Three electrons in a lattice of five wells, in one dimension

Three electrons (ħ = m = 1) move in the continuum between hard walls at x = ±5, in the potential v(x) = −cos(πx). They have the softened Coulomb repulsion w(r) = 2/√(r² + 1). E is the lowest doublet, and E′ the lowest quartet.

Bounds, including those on w, one-electron levels and Onsager's cost, are rounded outwards (lower ones down, upper ones up). Gaps and the percentage recovered come from the printed numbers.

The lowest one-electron levels are:
orbital | free wavenumber | energy to first order in v | certified at least
1 | (1/10)π | 0.049 + 0 | −0.055
2 | (1/5)π | 0.197 + 0 | 0.080
3 | (3/10)π | 0.444 + 0 | 0.294
4 | (2/5)π | 0.790 + 0 | 0.554
5 | (1/2)π | 1.234 − 0.500 | 0.709
Dropping w gives E ≥ −2 × 0.055 + 0.080 = −0.030, and w ≥ w(10) ≥ 0.199 for each of three pairs raises that to 0.567.

Onsager: w is positive definite, so the three electrons with countercharges 0.8, 0.9 and 0.8 at −3.5, 0 and 3.5 have energy ≥ 0, self-terms included. In place of their repulsion, v gains 0.8w(|x + 3.5|) + 0.9w(|x|) + 0.8w(|x − 3.5|), at a cost of ½(3 + 0.8² + 0.9² + 0.8²)w(0) + 1.44w(3.5) + 0.64w(7) ≤ 6.063. The new levels give E ≥ 2 × 2.108 + 2.156 − 6.063 = 0.309, recovering 17% of w's effect (about 1.97).

A preliminary trial state gives E ≤ 1.94. Bazley's inequality w ≥ P[P(w + c)⁻¹P]⁻¹P − c holds for any projection P and shift c > 0. If P keeps the orbital products with energy under the cutoff 1.94 + 3c, all others stay at or above 1.94, and a finite matrix gives the bound. Projected singly, the pairs in the orbitals (1,1,2), even or odd under exchange, would trade means for harmonic means:
pair | number | ⟨w⟩ | 1/⟨1/(w + 0.2)⟩ − 0.2
(1,1) even | 1 | 1.082 | 0.875
(1,2) odd | 1.5 | 0.908 − 0.324 ≈ 0.584 | 0.520
(1,2) even | 0.5 | 0.908 + 0.324 ≈ 1.232 | 1.046
First order is about −0.030 + 1.082 + 1.5 × 0.584 + 0.5 × 1.232 ≈ 2.544. The cutoff 2.54 keeps 51 doublets and gives 1.934. The best trial state's main configurations in the first eight orbitals have these uncertified weights.
orbitals | energy | in that matrix's lowest state | in the best trial state
(1,1,2) | −2 × 0.055 + 0.080 = −0.030 | 0.3648 | 0.3647
(1,2,3) | −0.055 + 0.080 + 0.294 = 0.319 | 0.2333 | 0.2340
(1,1,4) | −2 × 0.055 + 0.554 = 0.444 | 0.1242 | 0.1236
(1,3,4) | −0.055 + 0.294 + 0.554 = 0.793 | 0.0832 | 0.0816
(2,3,3) | 0.080 + 2 × 0.294 = 0.668 | 0.0708 | 0.0711
(1,2,5) | −0.055 + 0.080 + 0.709 = 0.734 | 0.0588 | 0.0585
(3,3,4) | 2 × 0.294 + 0.554 = 1.142 | 0.0275 | 0.0283
all others | – | 0.0374 | 0.0382

Rayleigh–Ritz gives upper bounds, and gaps are relative to w's effect, 1.97.
c | cutoff | states | lower | upper | gap | time
0.2 | 2.54 | 51 | 1.9344 | 1.9412 | 0.35% | 40 ms
1 | 4.94 | 146 | 1.93839 | 1.93889 | 0.025% | 50 ms
3 | 10.94 | 499 | 1.9387159 | 1.9387232 | 0.00037% | 0.17 s
So 1.9387159 ≤ E ≤ 1.9387232. The trial state has ⟨Σw⟩ ≈ 1.59 and largest natural occupations 1.488, 0.994, 0.490, 0.021.

The same method encloses the other state.
state | bound without w | main orbitals and weight | lower | upper | minus E
lowest quartet | 0.319 | (1,2,3), 71% | 1.9783586 | 1.9783600 | [0.0396354, 0.0396441]

Other repulsions give:
w | E | E′ − E
0.2/√(r² + 1) | [0.22041, 0.22042] | [0.28520, 0.28522]
0.5/√(r² + 1) | [0.56413, 0.56415] | [0.20920, 0.20923]
1/√(r² + 1) | [1.07498, 1.07500] | [0.12122, 0.12125]
3/√(r² + 1) | [2.69264, 2.69265] | [0.01440, 0.01442]